Ising model on the body-centred tetragonal lattice, with J₁, J₂, J₄, J₅, J₆ and J₆′

The infinite body-centred tetragonal lattice consists of the integer points (x, y, z) with all three coordinates even or all odd, with metric R² = x² + y² + 3z². Each site has a spin σ = ±1, and H = Σ J σᵢσⱼ, counting each pair once, with couplings labelled by symmetry class.

class | R² | example | pairs per site
1 | 4 | (0,0,0) to (2,0,0) | 2
2 | 5 | (0,0,0) to (1,1,1) | 4
4 | 12 | (0,0,0) to (0,0,2) | 1
5 | 13 | (0,0,0) to (3,1,1) | 8
6 | 16 | (0,0,0) to (2,0,2), Δz = ±2 | 4
6′ | 16 | (0,0,0) to (4,0,0), Δz = 0 | 2

Bound the ground-state energy per site, E₀, for (J₁, J₂, J₄, J₅, J₆, J₆′) = (−3, −1, −1, 1, 1, −1), (3, −2, −1, 2, 1, 1), (10, 1, 5, 6, 3, 3), (8, 2, 4, −8, 6, 1) and (12, 13, −11, −7, −4, −10).

With spatial averages C = ⟨σᵢσⱼ⟩, the energy per site is E = 2J₁C₁ + 4J₂C₂ + J₄C₄ + 8J₅C₅ + 4J₆C₆ + 2J₆′C₆′. An inequality that holds in every state of a small cluster can be averaged over all the cluster's symmetry images. That makes it a linear constraint on these moments in any configuration, periodic or not. Below, a, b, c, … are the values on a cluster's sites, in order, and brackets give the classes of their pairs. Each step adds a constraint that the last optimum violates, and minimizes E again. The steps were picked from a wider search, with the final certificate known.

For (−3, −1, −1, 1, 1, −1), E = −6C₁ − 4C₂ − C₄ + 8C₅ + 4C₆ − 2C₆′. Term by term, E ≥ −25 at the moments (C₁, C₂, C₄, C₅, C₆, C₆′) = (1, 1, 1, −1, −1, 1).
On the triangle a (0,0,0), b (4,0,0), c (1,1,1) [ac in class 2; bc in 5; ab in 6′], ⟨(b+c−a)²⟩ = 3 − 2C₂ + 2C₅ − 2C₆′ ≥ 1, as the sum is odd, so L₁ = 1 − C₂ + C₅ − C₆′ ≥ 0. It was −2 at the last optimum; now linear programming gives E ≥ −21 at (1, 1, 1, −1, −1, −1).
On the straight row a (−2,0,0), b (0,0,0), c (2,0,0) [ab, bc in 1; ac in 6′], (a−b+c)² ≥ 1 gives L₂ = 1 − 2C₁ + C₆′ ≥ 0. It was −2; now E ≥ −17 at (1, −1, 1, −1, −1, 1).
On (0,0,0), (2,0,0), (0,0,2) [ab in 1; ac in 4; bc in 6], (b+c−a)² ≥ 1 gives L₃ = 1 − C₁ − C₄ + C₆ ≥ 0. It was −2; now E ≥ −15 at (1, −1, −1, −1, −1, 1).
On (0,0,0), (3,1,1), (0,0,2) [ac in 4; ab, bc in 5], (a+b+c)² ≥ 1 gives L₄ = 1 + C₄ + 2C₅ ≥ 0. It was −2; now E ≥ −35/3 at (1/3, 1, −1/3, −1/3, −1, −1/3).
On (0,0,0), (1,1,1), (0,0,2) [ab, bc in 2; ac in 4], (a−b+c)² ≥ 1 gives L₅ = 1 − 2C₂ + C₄ ≥ 0. It was −4/3; now E ≥ −11 at (1, 0, −1, 0, −1, 1).
The certificate is E + 11 = 3L₁ + L₂ + 4L₃ + (5/2)L₄ + (1/2)L₅, in which no term is negative. From above, a search of periodic cells suggests σ = −1 only where z ≡ 0, 1 mod 4 (4-site cell). Per cell 0 of 8, 8 of 16, 4 of 4, 16 of 32, 16 of 16 and 0 of 8 pairs are antiparallel, which matches the optimum, so E₀ = −11.
Relative to the ordering energy (a uniformly random configuration’s energy minus this one’s), 11, the gap went 127%, 91%, 55%, 36%, 6.1%, 0, and dropping one constraint reopens it to 55% (L₁), 18% (L₂), 55% (L₃), 36% (L₄) or 6.1% (L₅). For general couplings the multipliers are 2J₂ + J₄ − 2J₁ − 4J₅ − 4J₆′ on L₁, 2J₂ + J₄ − 2J₁ − 4J₅ − 2J₆′ on L₂, 2J₁ − 4J₂ − 2J₄ + 8J₅ + 4J₆′ on L₃, (2J₁ − 2J₂ − J₄ + 12J₅ + 4J₆′)/2 on L₄, (2J₁ − 6J₂ − J₄ + 4J₅ + 4J₆′)/2 on L₅ and 4J₂ + 2J₄ + 4J₆ − 2J₁ − 8J₅ − 4J₆′ on (1 + C₆). Varying J₄ alone, the proof holds for −1 ≤ J₄ ≤ 0.

For (3, −2, −1, 2, 1, 1), E = 6C₁ − 8C₂ − C₄ + 16C₅ + 4C₆ + 2C₆′. With L₁ to L₅, E ≥ −37 at (−1, 1, 1, −1, −1, −1).
On (0,0,0), (0,2,0), (3,1,1) [ab in 1; ac, bc in 5], (a+b+c)² ≥ 1 gives L₆ = 1 + C₁ + 2C₅ ≥ 0. It was −2; now E ≥ −21 at (−1, 1, 1, 0, −1, −1).
On (−2,0,0), (2,0,0), (0,0,2) [ac, bc in 6; ab in 6′], (a+b+c)² ≥ 1 gives L₇ = 1 + 2C₆ + C₆′ ≥ 0. It was −2; now E ≥ −19 at (0, 1, 1, −1/2, 0, −1).
On (−2,0,0), (0,0,0), (1,1,1) [ab in 1; bc in 2; ac in 5], (a−b+c)² ≥ 1 gives L₈ = 1 − C₁ − C₂ + C₅ ≥ 0. It was −1/2; now E ≥ −55/3 at (−1/3, 1, 1, −1/3, −1/3, −1/3).
On (0,0,0), (2,0,0), (1,1,1) [ab in 1; ac, bc in 2], (a+b−c)² ≥ 1 gives L₉ = 1 + C₁ − 2C₂ ≥ 0. It was −4/3; now E ≥ −15 at (0, 1/2, 1, −1/2, 0, −1).
The certificate is E + 15 = (13/2)L₆ + 2L₇ + 3L₈ + (5/2)L₉ + (1 − C₄). Take σ = −1 only where x − y ≡ 0, 2 mod 8 (4-site cell). Per cell 4 of 8, 4 of 16, 0 of 4, 24 of 32, 8 of 16 and 8 of 8 pairs are antiparallel, which matches the optimum, so E₀ = −15.
Relative to the ordering energy, 15, the gap went 147%, 40%, 27%, 22%, 0, and dropping one constraint reopens it to 67% (L₆), 20% (L₇), 8.9% (L₈) or 22% (L₉). The simpler choice of σ = −1 only where x − y ≡ 0 mod 4 (2-site cell) has moments (−1, 0, 1, 0, −1, 1), so the certificate's nonzero term is L₈ = 2, and it lies 3·2 = 6 above the lower bound.

For (10, 1, 5, 6, 3, 3), E = 20C₁ + 4C₂ + 5C₄ + 48C₅ + 12C₆ + 6C₆′. With L₁ to L₉, E ≥ −35 at (−1, −1, −1, 0, −1, 1).
On the sites of L₉, (a+b+c)² ≥ 1 gives L₁₀ = 1 + C₁ + 2C₂ ≥ 0. It was −2; now E ≥ −97/3 at (1/3, −2/3, 1/3, −2/3, −1/3, −1/3).
On (0,0,0), (3,1,1), (0,2,2) [ab, bc in 5; ac in 6], (a+b+c)² ≥ 1 gives L₁₁ = 1 + 2C₅ + C₆ ≥ 0. It was −2/3; now E ≥ −32 at (0, −1/2, 0, −1/2, 0, −1).
On the sites of L₁, (a+b+c)² ≥ 1 gives L₁₂ = 1 + C₂ + C₅ + C₆′ ≥ 0. It was −1; now E ≥ −95/3 at (−1/3, −1/3, −1/3, −1/3, −1/3, −1/3).
On a (0,0,0), b (2,0,0), c (1,3,1), d (0,0,2), e (2,0,2) [ab, de in 1; ad, be in 4; ac, bc, cd, ce in 5; ae, bd in 6], ⟨(a+b+c+d+e)²⟩ = 5 + 4C₁ + 4C₄ + 8C₅ + 4C₆ ≥ 1, so L₁₃ = 1 + C₁ + C₄ + 2C₅ + C₆ ≥ 0. It was −2/3; now E ≥ −85/3 at (−1/3, −1/3, 1/3, −1/3, −1/3, −1/3).
On a (0,0,0), b (2,0,0), c (1,−3,1), d (1,1,1), e (0,0,2), f (2,0,2) [ab, ef in 1; ad, bd, de, df in 2; ae, bf in 4; ac, bc, ce, cf in 5; af, be in 6; cd in 6′], ⟨(a+b+2c+d+e+f)²⟩ = 9 + 4C₁ + 8C₂ + 4C₄ + 16C₅ + 4C₆ + 4C₆′ ≥ 1, so L₁₄ = 2 + C₁ + 2C₂ + C₄ + 4C₅ + C₆ + C₆′ ≥ 0. It was −2/3; now E ≥ −28 at (0, 1/2, 0, −1/2, 0, −1).
On a (0,0,0), b (2,0,0), c (1,1,1), d (1,3,1), e (0,0,2), f (2,0,2) [ab, cd, ef in 1; ac, bc, ce, cf in 2; ae, bf in 4; ad, bd, de, df in 5; af, be in 6], ⟨(a+b−c+2d+e+f)²⟩ = 9 − 8C₂ + 4C₄ + 16C₅ + 4C₆ ≥ 1, so L₁₅ = 2 − 2C₂ + C₄ + 4C₅ + C₆ ≥ 0. It was −1; now E ≥ −137/5 at (−1/5, 1/5, 1/5, −2/5, −1/5, −3/5).
The certificate is E + 137/5 = (78/5)L₆ + (17/5)L₇ + (1/5)L₁₁ + (9/5)L₁₃ + (13/5)L₁₄ + (3/5)L₁₅. Take σ = −1 only where 3x + 3y − 2z ≡ 0, 2, 4, 6, 8 mod 20 (10-site cell). Per cell 12 of 20, 16 of 40, 4 of 10, 56 of 80, 24 of 40 and 16 of 20 pairs are antiparallel, which matches the optimum, so E₀ = −137/5.
Relative to the ordering energy, 137/5, the gap went 28%, 18%, 17%, 16%, 3.4%, 2.2%, 0, and dropping one constraint reopens it to 50% (L₆), 20% (L₇), 0.36% (L₁₁), 13% (L₁₃), 3.4% (L₁₄) or 2.2% (L₁₅). As C₅ = −2/5 + (1/10)L₆ − (1/10)L₇ + (1/5)L₁₁ − (1/5)L₁₃ + (1/10)L₁₄ + (1/10)L₁₅, any configuration within ε of E₀ has −2/5 − (1/9)ε ≤ C₅ ≤ −2/5 + ε.

For (8, 2, 4, −8, 6, 1), E = 16C₁ + 8C₂ + 4C₄ − 64C₅ + 24C₆ + 2C₆′. With L₁ to L₁₅, E ≥ −106 at (−1, 0, −1, 1, −1, 1).
On the sites of L₁₁, (a−b+c)² ≥ 1 gives L₁₆ = 1 − 2C₅ + C₆ ≥ 0. It was −2; now E ≥ −62 at (−1, 0, −1, 1, 1, −1).
On the sites of L₆, (a+b−c)² ≥ 1 gives L₁₇ = 1 + C₁ − 2C₅ ≥ 0. It was −2; now E ≥ −42 at (−1/3, −1/3, −1, 1/3, −1/3, −1/3).
On the sites of L₃, (a+b+c)² ≥ 1 gives L₁₈ = 1 + C₁ + C₄ + C₆ ≥ 0. It was −2/3, but (0, −1/2, −1, 1/2, 0, −1) still reaches −42.
On the sites of L₄, (a−b+c)² ≥ 1 gives L₁₉ = 1 + C₄ − 2C₅ ≥ 0. It was −1; now E ≥ −118/3 at (−1/3, −1/3, −1/3, 1/3, −1/3, −1/3).
On the sites of L₁₃, ⟨(a+b−c+d+e)²⟩ = 5 + 4C₁ + 4C₄ − 8C₅ + 4C₆ ≥ 1, so L₂₀ = 1 + C₁ + C₄ − 2C₅ + C₆ ≥ 0. It was −2/3; now E ≥ −38 at (0, −1/2, 0, 1/2, 0, −1).
On the sites of L₁₅, ⟨(a+b+c−2d+e+f)²⟩ = 9 + 8C₂ + 4C₄ − 16C₅ + 4C₆ ≥ 1, so L₂₁ = 2 + 2C₂ + C₄ − 4C₅ + C₆ ≥ 0. It was −1; now E ≥ −110/3 at (−1/3, −1/3, 1/3, 1/3, −1/3, −1/3).
On a (0,0,0), b (2,0,0), c (1,−1,1), d (1,1,1), e (1,3,1), f (0,0,2), g (2,0,2) [ab, cd, de, fg in 1; ac, ad, bc, bd, cf, cg, df, dg in 2; af, bg in 4; ae, be, ef, eg in 5; ag, bf in 6; ce in 6′], ⟨(a+b+c+d−e+f+g)²⟩ = 7 + 4C₁ + 16C₂ + 4C₄ − 8C₅ + 4C₆ − 2C₆′ ≥ 1, so L₂₂ = 3 + 2C₁ + 8C₂ + 2C₄ − 4C₅ + 2C₆ − C₆′ ≥ 0. It was −4/3; now E ≥ −178/5 at (−1/5, −1/5, 1/5, 2/5, −1/5, −3/5).
The certificate is E + 178/5 = (14/5)L₇ + (72/5)L₁₆ + (64/5)L₁₇ + (8/5)L₂₀ + (4/5)L₂₁ + (4/5)L₂₂. Take σ = −1 only where x − y − 4z ≡ 0, 2, 6, 8, 14 mod 20 (10-site cell). Per cell 12 of 20, 24 of 40, 4 of 10, 24 of 80, 24 of 40 and 16 of 20 pairs are antiparallel, which matches the optimum, so E₀ = −178/5.
Relative to the ordering energy, 178/5, the gap went 198%, 74%, 18%, 18%, 10%, 6.7%, 3.0%, 0, and dropping one constraint reopens it to 6.7% (L₇), 18% (L₁₆), 52% (L₁₇), 3.0% (L₂₀), 1.1% (L₂₁) or 3.0% (L₂₂). The simpler choice of σ = +1 only where 2x + 2y + z ≡ 0, 2, 4 mod 7 (7-site cell) has moments (−1/7, −2/7, 3/7, 3/7, −1/7, −5/7), so the certificate's nonzero term is L₂₀ = 2/7, and it lies (8/5)·(2/7) = 16/35 above the lower bound.

For (12, 13, −11, −7, −4, −10), E = 24C₁ + 52C₂ − 11C₄ − 56C₅ − 16C₆ − 20C₆′. With L₁ to L₂₂, E ≥ −103 at (1/2, −1/2, 1, 3/4, 1, 1).
On the sites of L₁, (a−b+c)² ≥ 1 gives L₂₃ = 1 + C₂ − C₅ − C₆′ ≥ 0. It was −5/4; now E ≥ −253/3 at (1/3, −2/3, 1, 2/3, 1, −1/3).
On (−2,0,0), (1,1,1), (0,0,2) [bc in 2; ab in 5; ac in 6], (b+c−a)² ≥ 1 gives L₂₄ = 1 + C₂ − C₅ − C₆ ≥ 0. It was −4/3; now E ≥ −71 at (−1, 0, 1, 0, 1, 1).
On the sites of L₃, (a+b−c)² ≥ 1 gives L₂₅ = 1 + C₁ − C₄ − C₆ ≥ 0. It was −2; now E ≥ −807/13 at (1/13, −5/13, 1, 7/13, 1/13, 1/13).
On a (−2,0,0), b (0,0,0), c (2,0,0), d (1,−1,1), e (1,1,1) [ab, bc, de in 1; bd, be, cd, ce in 2; ad, ae in 5; ac in 6′], ⟨(b+c+d+e−a)²⟩ = 5 + 2C₁ + 8C₂ − 4C₅ − 2C₆′ ≥ 1, so L₂₆ = 2 + C₁ + 4C₂ − 2C₅ − C₆′ ≥ 0. It was −8/13; now E ≥ −287/5 at (1/5, −1/5, 1, 3/5, 1/5, 1/5).
On a (0,0,0), b (2,0,0), c (0,2,0), d (1,−1,1), e (−1,1,1), f (3,1,1) [ab, ac in 1; ad, ae, bd, bf, ce in 2; bc, de, df in a further class 3, with R² = 8; af, be, cd, cf in 5; ef in 6′], ⟨(b+d+2f−a−c−e)²⟩ = 9 + 8C₂ − 12C₅ − 4C₆′ ≥ 1, so L₂₇ = 2 + 2C₂ − 3C₅ − C₆′ ≥ 0. It was −2/5; now E ≥ −55 at (−1/7, −1/7, 3/7, 3/7, 3/7, 3/7).
On a (−2,0,0), b (0,0,0), c (2,0,0), d (0,2,0), e (1,−1,1), f (−1,1,1), g (1,1,1), k (0,0,2) [ab, bc, bd, eg, fg in 1; af, be, bf, bg, ce, cg, df, dg, ek, fk, gk in 2; ad, cd, ef in 3; bk in 4; ae, ag, cf, de in 5; ak, ck, dk in 6; ac in 6′], ⟨(2a+b−c+d−e+f−g−k)²⟩ = 11 + 4C₁ + 8C₂ − 2C₄ − 12C₅ − 4C₆ − 4C₆′ ≥ 1, so L₂₈ = 5 + 2C₁ + 4C₂ − C₄ − 6C₅ − 2C₆ − 2C₆′ ≥ 0. It was −4/7; now E ≥ −365/7 at (−1/7, −1/7, 1, 3/7, −1/7, 3/7).
On a (0,0,0), b (2,0,0), c (0,2,0), d (−1,1,1), e (3,1,1) [ab, ac in 1; ad, be, cd in 2; bc in 3; ae, bd, ce in 5; de in 6′], ⟨(a−b+c+d−e)²⟩ = 5 + 6C₂ − 6C₅ − 2C₆′ − 2C₃ ≥ 1, so 2 + 3C₂ − 3C₅ − C₆′ − C₃ ≥ 0. On a (1,1,−1), b (0,0,0), c (4,0,0), d (0,2,0), e (3,1,1) [bd in 1; ab, ad, ce in 2; ac, be, de in 5; ae in 6; bc in 6′; cd in a further class 7, with R² = 20], ⟨(a+b−c+d−e)²⟩ = 5 + 2C₁ + 6C₂ − 6C₅ − 2C₆ − 2C₆′ − 2C₇ ≥ 1, so 2 + C₁ + 3C₂ − 3C₅ − C₆ − C₆′ − C₇ ≥ 0. On a (−2,0,0), b (0,0,0), c (2,2,0), d (1,−1,1), e (−1,3,1) [ab in 1; bd in 2; bc in 3; ad, ae, be, cd, ce in 5; ac, de in 7], ⟨(a+b+c−d−e)²⟩ = 5 + 2C₁ − 2C₂ − 10C₅ + 2C₃ + 4C₇ ≥ 1, so 2 + C₁ − C₂ − 5C₅ + C₃ + 2C₇ ≥ 0. Adding these three with weights 1, 2 and 1 cancels C₃ and C₇ and leaves L₂₉ = 8 + 3C₁ + 8C₂ − 14C₅ − 2C₆ − 3C₆′ ≥ 0. It was −4/7; now E ≥ −51 at (1/3, −1/3, 1, 1/3, 1/3, 1/3).
The certificate is E + 51 = 6L₂₃ + (2/3)L₂₄ + 10L₂₅ + 6L₂₆ + (8/3)L₂₉ + (1 − C₄). Take σ = +1 only where y ≡ 0 mod 3 (3-site cell). Per cell 2 of 6, 8 of 12, 0 of 3, 8 of 24, 4 of 12 and 2 of 6 pairs are antiparallel, which matches the optimum, so E₀ = −51.
Relative to the ordering energy, 51, the gap went 102%, 65%, 39%, 22%, 13%, 7.8%, 2.2%, 0, and dropping one constraint reopens it to 2.6% (L₂₃), 7.8% (L₂₅), 9.4% (L₂₆) or 2.2% (L₂₉). Dropping just L₂₄ costs nothing. For general couplings the multipliers are (4J₅ − 2J₁ − 2J₂ − 4J₆ − 8J₆′)/3 on L₂₃, (10J₂ + 4J₅ + 4J₆′ − 14J₁ − 28J₆)/9 on L₂₄, (4J₁ − 2J₂ + 4J₅ − 4J₆ − 2J₆′)/3 on L₂₅, (J₁ + 4J₂ + 4J₅ + 2J₆ + J₆′)/3 on L₂₆, (J₁ − 2J₂ − 8J₅ + 2J₆ + J₆′)/9 on L₂₉ and (2J₂ + 4J₆ + 2J₆′ − 4J₁ − 3J₄ − 4J₅)/3 on (1 − C₄). Varying J₂ alone, the proof holds for 62/5 ≤ J₂ ≤ 22. Above 22 the structure is beaten by σ = −1 only where 3x − y ≡ 0, 2 mod 8 (4-site cell), with moments (0, −1/2, 1, 1/2, 0, −1).

The searches whose results were kept took 3 s.